Young-diagram inequalities for an SU(4) strip with three sites, two pentagons and one hexagon per cell

For each n ∈ ℤ, the sites aₙ, bₙ and cₙ have four states (colours), P swaps two sites, and

H = Σₙ [3 [P(aₙ, bₙ) + P(aₙ, bₙ₊₁)] + 4 [P(aₙ, cₙ) + P(bₙ, cₙ₊₁) + P(cₙ, aₙ₊₂)]].

Bound the ground-state energy per cell, e, in exact rationals.

Bounds are rounded outwards (lower ones down, upper ones up), but values after ≈ are rounded to the nearest. The gap and percentages come from the printed bounds.

Averaged over n, let x = ⟨P(aₙ, bₙ)⟩, y = ⟨P(aₙ, cₙ)⟩, z = ⟨P(aₙ, bₙ₊₁)⟩, u = ⟨P(bₙ, cₙ₊₁)⟩ and v = ⟨P(cₙ, aₙ₊₂)⟩, so that e = 3x + 4y + 3z + 4u + 4v. A block here is two groups of sites, with one coupling inside each and one between them. The sum P(A) of all swaps in a group equals Σ(column − row) over the boxes of its Young diagram, which has at most four rows and is written by row lengths. The swaps across are P(A; B) = P(A ∪ B) − P(A) − P(B), and α⊗β → γ gives the diagrams of A, B and A ∪ B. A block's lowest level is a linear inequality on the means, and a linear program combines these.

Single bonds give x ≥ −1, y ≥ −1, z ≥ −1, u ≥ −1 and v ≥ −1, so e ≥ −3 − 4 − 3 − 4 − 4 = −18. Such blocks of three or four gain nothing in x, y, z, u and v alone.

Blocks of five sites:
- P(c₁, b₃, c₃, b₄; a₃) is least for [211]⊗[1] → [2111], at −5 + 2 = −3, so x + y + z + v ≥ −3 (the last optimum had −4).
Then e = 3(x + y + z + v) + y + 4u + v ≥ −9 − 1 − 4 − 1 = −15. An optimal point is x = −1, y = −1, z = 0, u = −1, v = −1. Such blocks of six gain nothing in x, y, z, u and v alone.

Bring in the uncoupled p = ⟨P(bₙ, aₙ₊₁)⟩, which must cancel in the end:
- P(c₁, b₂, b₃, c₃, b₄; a₃) is least for [221]⊗[1] → [2211], at −5 + 2 = −3, tied with [311]⊗[1] → [3111], so x + y + z + v + p ≥ −3.
- 2P(b₁, a₂; c₂) − P(b₁, a₂) is least for [11]⊗[1] → [111], at 2(−3 + 1) − (−1) = −3, tied with [2]⊗[1] → [21], so 2y + 2u − p ≥ −3.
Then e = (5/2)(x + y + z + v) + (1/2)(x + y + z + v + p) + (1/2)(2y + 2u − p) + 3u + v ≥ −15/2 − 3/2 − 3/2 − 3 − 1 = −29/2 = −14.5. An optimal point is x = −1, y = −1/2, z = −1/2, u = −1, v = −1, p = 0.

Bring in the uncoupled q = ⟨P(aₙ, aₙ₊₁)⟩, r = ⟨P(aₙ, cₙ₊₁)⟩ and t = ⟨P(aₙ, cₙ₊₂)⟩, which must cancel in the end:
- P(c₁, a₂, b₃, c₃, b₄; a₃) is least for [221]⊗[1] → [2211], at −5 + 2 = −3, tied with [311]⊗[1] → [3111], so x + y + z + v + q ≥ −3.
- P(b₁, c₁, b₂, c₂, c₃; a₁) is least for [221]⊗[1] → [2211], at −5 + 2 = −3, tied with [311]⊗[1] → [3111], so x + y + z + r + t ≥ −3.
- 3P(a₁, a₂, c₃; b₂) − P(a₁, a₂, c₃) is least for [111]⊗[1] → [1111], at 3(−6 + 3) − (−3) = −6, tied with [21]⊗[1] → [211] and [3]⊗[1] → [31], so 3x + 3z + 3u − q − r − t ≥ −6.
Then e = (14/13)(x + y + z + v + p) + (5/13)(x + y + z + v + q) + (5/13)(x + y + z + r + t) + (5/13)(3x + 3z + 3u − q − r − t) + (14/13)(2y + 2u − p) + (9/13)u + (33/13)v ≥ −42/13 − 15/13 − 15/13 − 30/13 − 42/13 − 9/13 − 33/13 = −186/13 ≈ −14.3077. An optimal point is x = −7/13, y = −7/13, z = −11/13, u = −1, v = −1, p = −1/13, q = −1/13, r = −5/13, t = −9/13.

All two-group blocks of up to six among nine consecutive sites (ordered a₁, b₁, c₁, a₂, …), with 24 unknowns, give e ≥ −13.8851 from 19 inequalities, a separate certificate that is not printed. The uncoupled p, q, r and t were picked with hindsight, by trying subsets of the means in this program's certificate.

From above, take products of antisymmetrized blocks. A swap is −1 inside one, and between blocks its mean is the chance of equal colours. Periods of 1, 2, 3 and 4 cells were searched.
- Single sites, repeated every cell: give colour 1 to a₁, colour 2 to b₁ and colour 3 to c₁. Then x = 0, y = 0, z = 0, u = 0 and v = 0, so e ≤ 0.
- Pairs, repeated every three cells: antisymmetrize a₁b₁ in colours {1, 2}, c₁a₃ in colours {3, 4}, a₂c₂ in colours {3, 4} and b₂c₃ in colours {1, 2}; give colour 1 to b₃. Then x = (−1 + 2×0)/3 = −1/3, y = (2×0 − 1)/3 = −1/3, z = (1/2 + 2×0)/3 = 1/6, u = (2×0 − 1)/3 = −1/3 and v = (−1 + 2×0)/3 = −1/3, so e ≤ −9/2 = −4.5.
- Up to four sites, repeated every four cells: antisymmetrize a₁b₁a₂c₂ in a singlet, c₁b₂a₃c₃ in a singlet and b₃a₄b₄c₄ in a singlet. Then x = (−2×1 + 2×1/4)/4 = −3/8, y = (1/4 − 3×1)/4 = −11/16, z = 1/4, u = (−3×1 + 1/4)/4 = −11/16 and v = (−1 + 3×1/4)/4 = −1/16, so e ≤ −49/8 = −6.125.

Numerically, weighted clusters of 8 sites certify e ≥ −14.701 (0.6 s for the best cluster tried), and a matrix-product state of bond dimension 32 certifies e ≤ −7.925 (25 s). The gap between the rational bounds −13.8851 (from all two-group blocks) and −49/8 is 7.76, about 62% of the best upper bound's depth below the infinite-temperature energy of 4.5.

The matrix-product state has x = −0.391, y = −0.535, z = −0.121, u = −0.808, v = −0.254, p = −0.159, q = 0.338, r = 0.011 and t = 0.158 (uncertified).

With coupling J on the y, u and v bonds, e = 3x + Jy + 3z + Ju + Jv. Leaving out the uncoupled pairs, the inequalities above give:

J | optimal x, y, z, u, v | e ≥
0 to 3 | −1, −1, −1, −1, 0 | −6 − 2J
3 to 12 | −1, −1, 0, −1, −1 | −3 − 3J